Squares of differential operators for a quartic dispersion

(a) On the line, with p = −i d/dx, let H = p⁴ + 6px²p − 4p² + 3x⁴. Enclose E₀, the infimum of ⟨H⟩.
(b) As in (a), with H = p⁴ + 6px²p − 4p² + 4x⁴.
(c) As in (a), with H = p⁴ + 6px²p − 4p² + 6x⁴.

Bounds are rounded outwards (lower ones down, upper ones up). Gaps and percentages come from the rounded numbers as printed.

(a) H is real, so take ψ real. Products are reduced by parts: ∫fψψ′ = −½∫f′ψ², ∫fψ′ψ″ = −½∫f′ψ′² and ∫fψψ″ = ∫(½f″ψ² − fψ′²).

The squares
  ‖ψ″ − (27/16)x²ψ + (9/4)ψ‖² = ⟨p⁴ + (27/8)px²p − (9/2)p² + (729/256)x⁴ − (243/32)x² + 27/16⟩
  (39/256)‖x²ψ − (4/39)ψ‖² = ⟨(39/256)x⁴ − (1/32)x² + 1/624⟩
  (21/8)‖xψ′‖² = ⟨(21/8)px²p⟩
  (1/2)‖ψ′ + (31/8)xψ‖² = ⟨(1/2)p² + (961/128)x² − 31/16⟩
  (15/128)‖xψ‖² = ⟨(15/128)x²⟩
add up to ⟨H − 155/624⟩, so E₀ ≥ 155/624 > 0.248.

Mixing xψ′ into the squares does better:
  ‖ψ″ + (5/3)x²ψ + 3xψ′ + 2ψ‖² = ⟨p⁴ + (17/3)px²p − 7p² + (25/9)x⁴ − (25/3)x² + 4/3⟩
  (2/9)‖x²ψ + (9/8)xψ′‖² = ⟨(9/32)px²p + (2/9)x⁴ − (3/4)x²⟩
  (5/96)‖xψ′‖² = ⟨(5/96)px²p⟩
  3‖ψ′ + (31/18)xψ‖² = ⟨3p² + (961/108)x² − 31/6⟩
  (5/27)‖xψ‖² = ⟨(5/27)x²⟩
These add up to ⟨H − 23/6⟩, so E₀ ≥ 23/6 > 3.833.

The state e^(−x²) has ⟨p⁴⟩ = 3, ⟨px²p⟩ = 3/4, ⟨p²⟩ = 1 and ⟨x⁴⟩ = 3/16, so E₀ ≤ 3 + 9/2 − 4 + 9/16 = 65/16 < 4.063.

So 3.833 ≤ E₀ ≤ 4.063, a gap of 4.6% of the height above the least value of H's Weyl symbol (4.99). Numerically (uncertified) E₀ ≈ 3.9899. On the same scale the lower bounds 0.248 and 3.833 miss it by 75% and 3.1%, and the upper by 1.5%.

(b) The squares
  ‖ψ″ − 2x²ψ + (9/4)ψ‖² = ⟨p⁴ + 4px²p − (9/2)p² + 4x⁴ − 9x² + 17/16⟩
  2‖xψ′‖² = ⟨2px²p⟩
  (1/2)‖ψ′ + 4xψ‖² = ⟨(1/2)p² + 8x² − 2⟩
  ‖xψ‖² = ⟨x²⟩
add up to ⟨H − 15/16⟩, so E₀ ≥ 15/16 > 0.937.

Mixing xψ′ into the squares does better:
  ‖ψ″ + 2x²ψ + (63/20)xψ′ + 2ψ‖² = ⟨p⁴ + (2369/400)px²p − (143/20)p² + 4x⁴ − (109/10)x² + 17/10⟩
  (31/400)‖xψ′‖² = ⟨(31/400)px²p⟩
  (63/20)‖ψ′ + (13/7)xψ‖² = ⟨(63/20)p² + (1521/140)x² − 117/20⟩
  (1/28)‖xψ‖² = ⟨(1/28)x²⟩
These add up to ⟨H − 83/20⟩, so E₀ ≥ 83/20 = 4.15.

The state e^(−x²) has ⟨p⁴⟩ = 3, ⟨px²p⟩ = 3/4, ⟨p²⟩ = 1 and ⟨x⁴⟩ = 3/16, so E₀ ≤ 3 + 9/2 − 4 + 3/4 = 17/4 = 4.25.

So 4.150 ≤ E₀ ≤ 4.250, a gap of 1.9% of the height above the least value of H's Weyl symbol (5.22). Numerically (uncertified) E₀ ≈ 4.2230. On the same scale the lower bounds 0.937 and 4.150 miss it by 63% and 1.4%, and the upper by 0.52%.

(c) The squares
  ‖ψ″ − (29/12)x²ψ + (7/3)ψ‖² = ⟨p⁴ + (29/6)px²p − (14/3)p² + (841/144)x⁴ − (203/18)x² + 11/18⟩
  (23/144)‖x²ψ − (16/23)ψ‖² = ⟨(23/144)x⁴ − (2/9)x² + 16/207⟩
  (7/6)‖xψ′‖² = ⟨(7/6)px²p⟩
  (2/3)‖ψ′ + (33/8)xψ‖² = ⟨(2/3)p² + (363/32)x² − 11/4⟩
  (5/32)‖xψ‖² = ⟨(5/32)x²⟩
add up to ⟨H − 569/276⟩, so E₀ ≥ 569/276 > 2.061.

The state e^(−x²) has ⟨p⁴⟩ = 3, ⟨px²p⟩ = 3/4, ⟨p²⟩ = 1 and ⟨x⁴⟩ = 3/16, so E₀ ≤ 3 + 9/2 − 4 + 9/8 = 37/8 = 4.625.

So 2.061 ≤ E₀ ≤ 4.625, a gap of 46% of the height above the least value of H's Weyl symbol (5.62). Numerically (uncertified) E₀ ≈ 4.6212. On the same scale the lower bound misses it by 46%, and the upper by 0.068%.